Anticommutation bounds for the Kitaev–Γ model on a 10-site fragment of the honeycomb lattice

With Pauli matrices X, Y, Z on 10 sites, H is the sum of
4XᵢXⱼ − YᵢZⱼ − ZᵢYⱼ on i–j = 1–2, 4–6, 5–8, 9–10
4YᵢYⱼ − XᵢZⱼ − ZᵢXⱼ on i–j = 3–5, 6–9, 7–8
4ZᵢZⱼ − XᵢYⱼ − YᵢXⱼ on i–j = 1–3, 2–4, 5–6
Bound its lowest eigenvalue E₀.

Bounds, including those on the stars' eigenvalues, are rounded outwards (lower ones down, upper ones up). Percentages come from the printed bounds.

The 30 terms alone give E₀ ≥ −10×4 − 20×1 = −60. If strings P anticommute in pairs, (Σ cP)² = Σ c². Split H into such groups, and add up their minima:
  4X₁X₂ + 4Z₂Z₄ ≥ −√32
  −Y₁Z₂ − X₂Y₄ ≥ −√2
  −Z₁Y₂ − Y₁X₃ ≥ −√2
  4X₄X₆ + 4Y₆Y₉ + 4Z₅Z₆ ≥ −√48
  −Y₄Z₆ − Y₂X₄ ≥ −√2
  −Z₄Y₆ − Z₆X₉ − Y₅X₆ ≥ −√3
  4X₅X₈ + 4Y₇Y₈ ≥ −√32
  −Y₅Z₈ − X₃Z₅ − X₅Y₆ ≥ −√3
  −Z₅Y₈ − X₇Z₈ ≥ −√2
  4X₉X₁₀ − X₆Z₉ ≥ −√17
  −Y₉Z₁₀ ≥ −1
  −Z₉Y₁₀ ≥ −1
  4Y₃Y₅ + 4Z₁Z₃ ≥ −√32
  −Z₃X₅ − X₁Y₃ ≥ −√2
  −Z₇X₈ ≥ −1
So E₀ ≥ −3×√32 − 5×√2 − √48 − 2×√3 − √17 − 3×1 ≥ −41.558.

Halving some terms between two groups does better:
  2X₁X₂ + 2Z₁Z₃ ≥ −√8
  2X₁X₂ + 2Z₂Z₄ ≥ −√8
  −Y₁Z₂ − X₂Y₄ ≥ −√2
  −Z₁Y₂ − Y₁X₃ ≥ −√2
  2X₄X₆ + 2Y₆Y₉ + 2Z₅Z₆ ≥ −√12
  2X₄X₆ + 2Z₂Z₄ ≥ −√8
  −Y₄Z₆ − Y₂X₄ ≥ −√2
  −Z₄Y₆ − 0.5Z₆X₉ − Y₅X₆ ≥ −1.5
  2X₅X₈ + 2Y₃Y₅ + 2Z₅Z₆ ≥ −√12
  2X₅X₈ + 4Y₇Y₈ ≥ −√20
  −Y₅Z₈ − X₃Z₅ − X₅Y₆ ≥ −√3
  −0.5Z₅Y₈ − X₇Z₈ ≥ −√1.25
  −0.5Z₅Y₈ − Z₇X₈ ≥ −√1.25
  4X₉X₁₀ + 2Y₆Y₉ ≥ −√20
  −Y₉Z₁₀ − X₆Z₉ ≥ −√2
  −Z₉Y₁₀ − 0.5Z₆X₉ ≥ −√1.25
  2Y₃Y₅ + 2Z₁Z₃ ≥ −√8
  −Z₃X₅ − X₁Y₃ ≥ −√2
So E₀ ≥ −4×√8 − 5×√2 − 2×√12 − 1.5 − 2×√20 − √3 − 3×√1.25 ≥ −40.844.

Or split H into stars, each with half of each of one site's bonds. Their lowest eigenvalues are at least −3.071 for {1,2,3,4,8,9}, −3.916 for {5,6} and −2.001 for {7,10}, so E₀ ≥ −30.26.

From above, take a stabilizer state with Z₉Y₁₀ = Z₇X₈ = X₁Y₃ = Y₅X₆ = +1 and X₁X₂ = X₄X₆ = X₉X₁₀ = Y₃Y₅ = Y₇Y₈ = −1. Then Y₉Z₁₀ = X₉X₁₀·Z₉Y₁₀ = −1 (frustrated) and X₇Z₈ = Y₇Y₈·Z₇X₈ = −1 (frustrated). The other 19 terms average 0, as each anticommutes with one of these (Y₁Z₂ with X₁Y₃, Z₁Y₂ with X₁Y₃, Y₄Z₆ with Y₅X₆, Z₄Y₆ with Y₅X₆, X₅X₈ with Y₃Y₅, Y₅Z₈ with Y₇Y₈, Z₅Y₈ with Y₃Y₅, X₃Z₅ with X₁Y₃, …). So E₀ ≤ −5×4 − 4×1 + 2×1 = −22.

Diagonalization certifies −27.06958 ≤ E₀ ≤ −27.06957. Relative to that upper bound, the groups are 51% off, the stars 12% and the stabilizer state 19%. A moment bound minimizes ⟨H⟩ requiring only ⟨O†O⟩ ≥ 0, for O in the span of 1 and:
  the 30 single Paulis (405 moments after symmetry): E₀ ≥ −58.796, 117% off
  the 30 terms, knowing only which anticommute (Lovász): E₀ ≥ −40.656, 50% off
  the terms, with their true products (363 moments): E₀ ≥ −29.335, 8.4% off
  + all strings on a site or bond (3078 moments, 8 s): E₀ ≥ −28.206, 4.2% off

Uncertified means of each type of term:
term | Lovász | last relaxation | a ground state
XX | −0.675 | −0.653 | −0.641
YZ | 0.675 | 0.140 | 0.141
ZY | 0.675 | 0.053 | 0.025
YY | −0.677 | −0.657 | −0.645
XZ | 0.677 | −0.256 | −0.229
ZX | 0.677 | 0.463 | 0.411
ZZ | −0.682 | −0.662 | −0.592
XY | 0.682 | 0.199 | 0.247
YX | 0.682 | −0.019 | 0.007